Quantum Max Cut on a graph with 10 vertices and 16 edges

On 10 qubits, hᵢⱼ = (1 − SWAPᵢⱼ)/2 projects on a singlet. Bound the top eigenvalue λ of Σ hᵢⱼ over the 16 edges 1–2, 1–6, 1–9, 2–3, 2–5, 3–4, 3–5, 4–5, 4–10, 5–6, 6–7, 7–8, 7–9, 8–9, 8–10, 9–10.

Bounds are rounded outwards (lower ones down, upper ones up). Percentages come from the printed bounds, and the share of λ that the matching achieves is rounded down.

Any state's score bounds λ from below. A maximum cut, {1,3,5,7,10} | {2,4,6,8,9}, misses 3–5, 8–9, and scores 14/2 as a product state. Singlets on the matching 1–6, 2–3, 4–5, 7–8, 9–10 leave 1/4 on the other edges, and score 5 + 11/4 = 7.75.

From above, a star of d edges has Σh ≤ (d+1)/2, so the positive parts of 2⟨h⟩ − 1 form a fractional matching. Its dual, yᵢ + yⱼ ≥ 1 with y = 1/2 on every vertex, gives λ ≤ (16 + 5)/2 = 10.5.

Squares of Hermitian operators are nonnegative, and expand by h² = h and {hᵢⱼ, hᵢₖ} = (hᵢⱼ + hᵢₖ − hⱼₖ)/2. Images are under (1 6)(2 7)(3 8)(4 10)(5 9).
  (8 − 4h₁,₂ − 3h₁,₆ − 5h₁,₉)² = 64 − 32h₁,₂ − 25.5h₁,₆ − 37.5h₁,₉ − 6h₂,₆ − 10h₂,₉ − 7.5h₆,₉, weight 18, 2 images
  (2 − (h₁,₂ + h₂,₃ + h₂,₅))² = 4 − 2(h₁,₂ + h₂,₃ + h₂,₅) − 0.5(h₁,₃ + h₁,₅ + h₃,₅), weight 170, 2 images
  (8 − 5(h₂,₃ + h₃,₄) − 3h₃,₅)² = 64 − 35(h₂,₃ + h₃,₄) − 24h₃,₅ − 12.5h₂,₄ − 7.5(h₂,₅ + h₄,₅), weight 7, 2 images
  (5 − 3(h₃,₄ + h₄,₅) − 2h₄,₁₀)² = 25 − 13.5(h₃,₄ + h₄,₅) − 10h₄,₁₀ − 4.5h₃,₅ − 3(h₃,₁₀ + h₅,₁₀), weight 46, 2 images
  (6 − 3(h₁,₉ + h₇,₉ + h₉,₁₀) − 2h₈,₉)² = 36 − 15(h₁,₉ + h₇,₉ + h₉,₁₀) − 11h₈,₉ − 4.5(h₁,₇ + h₁,₁₀ + h₇,₁₀) − 3(h₁,₈ + h₇,₈ + h₈,₁₀), weight 16, 2 images
  (3 − 2(h₂,₃ + h₂,₅ + h₃,₅))² = 9 − 6(h₂,₃ + h₂,₅ + h₃,₅), weight 47, 2 images
The weighted sum is ≥ 0, with constant 2×18×64 + 2×170×4 + 2×7×64 + 2×46×25 + 2×16×36 + 2×47×9 = 8858. Dropping non-edges, each coefficient of −h should reach 915:
  1–2, 6–7: 18×32 + 170×2 = 916
  1–6: 2×18×25.5 = 918
  1–9, 5–6: 18×37.5 + 16×15 = 915
  2–3, 7–8: 170×2 + 7×35 + 16×3 + 47×6 = 915
  2–5, 7–9: 170×2 + 7×7.5 + 16×15 + 47×6 = 914.5, short by 0.5 each
  3–4, 8–10: 7×35 + 46×13.5 + 16×3 = 914, short by 1 each
  3–5, 8–9: 170×0.5 + 7×24 + 46×4.5 + 16×11 + 47×6 = 918
  4–5, 9–10: 7×7.5 + 46×13.5 + 16×15 = 913.5, short by 1.5 each
  4–10: 2×46×10 = 920
Since h ≤ 1, λ ≤ (8858 + 6)/915 < 9.6875.

Diagonalization certifies 9.16541 ≤ λ ≤ 9.16542. Measured from the lower end, the stars are 15% off and these squares 5.7%. At level k of a hierarchy, a semidefinite program finds the best sum of squares of degree-k polynomials in Paulis or swaps:
  Pauli level 1 (25 moments): λ ≤ 13.0001, 42% off
  swap level 1 (355 moments, 0.1 s): λ ≤ 9.2922, 1.4% off
  Pauli level 2 (355 moments, 0.3 s): λ ≤ 9.1958, 0.33% off
  swap level 1 plus products of two edges (1373 moments, 2 s): λ ≤ 9.16542, <0.001% off

Uncertified ⟨h⟩ at swap level 1 (in brackets, the top eigenstate), for one edge of each symmetry class: 0.61 (0.59) on 1–2, 0.64 (0.67) on 1–6, 0.69 (0.66) on 1–9, 0.70 (0.69) on 2–3, 0.62 (0.65) on 2–5, 0.74 (0.76) on 3–4, 0.09 (0.04) on 3–5, 0.59 (0.60) on 4–5, 0.58 (0.53) on 4–10. The relaxation puts 12.004 on the 36 pairs within {1…7,9,10}, where a total spin ≥ 1/2 allows (9 − 1)(9 + 3)/8 = 12. That constraint with its symmetry images gains almost nothing.

Total spin 5 scores 0. For each lower total spin S, the top eigenvalue, and its bound from swap level 1 with ⟨hS²⟩ = S(S+1)⟨h⟩ imposed:
  S = 4, irrep [9,1], dimension 10 − 1 = 9: x/2 ≈ 2.980, where x⁴ − 14x³ + 66x² − 118x + 61 = 0; bound 3.017
  S = 3, irrep [8,2], dimension 45 − 10 = 35: 5.526; bound 5.697
  S = 2, irrep [7,3], dimension 120 − 45 = 75: 7.345; bound 7.571
  S = 1, irrep [6,4], dimension 210 − 120 = 90: 8.560; bound 8.772
  S = 0, irrep [5,5], dimension 252 − 210 = 42: 9.165; bound 9.290
Only S = 0 has a bound reaching λ.

By the printed squares alone, the matching achieves 7.75/9.6875 ≥ 80.0% of λ.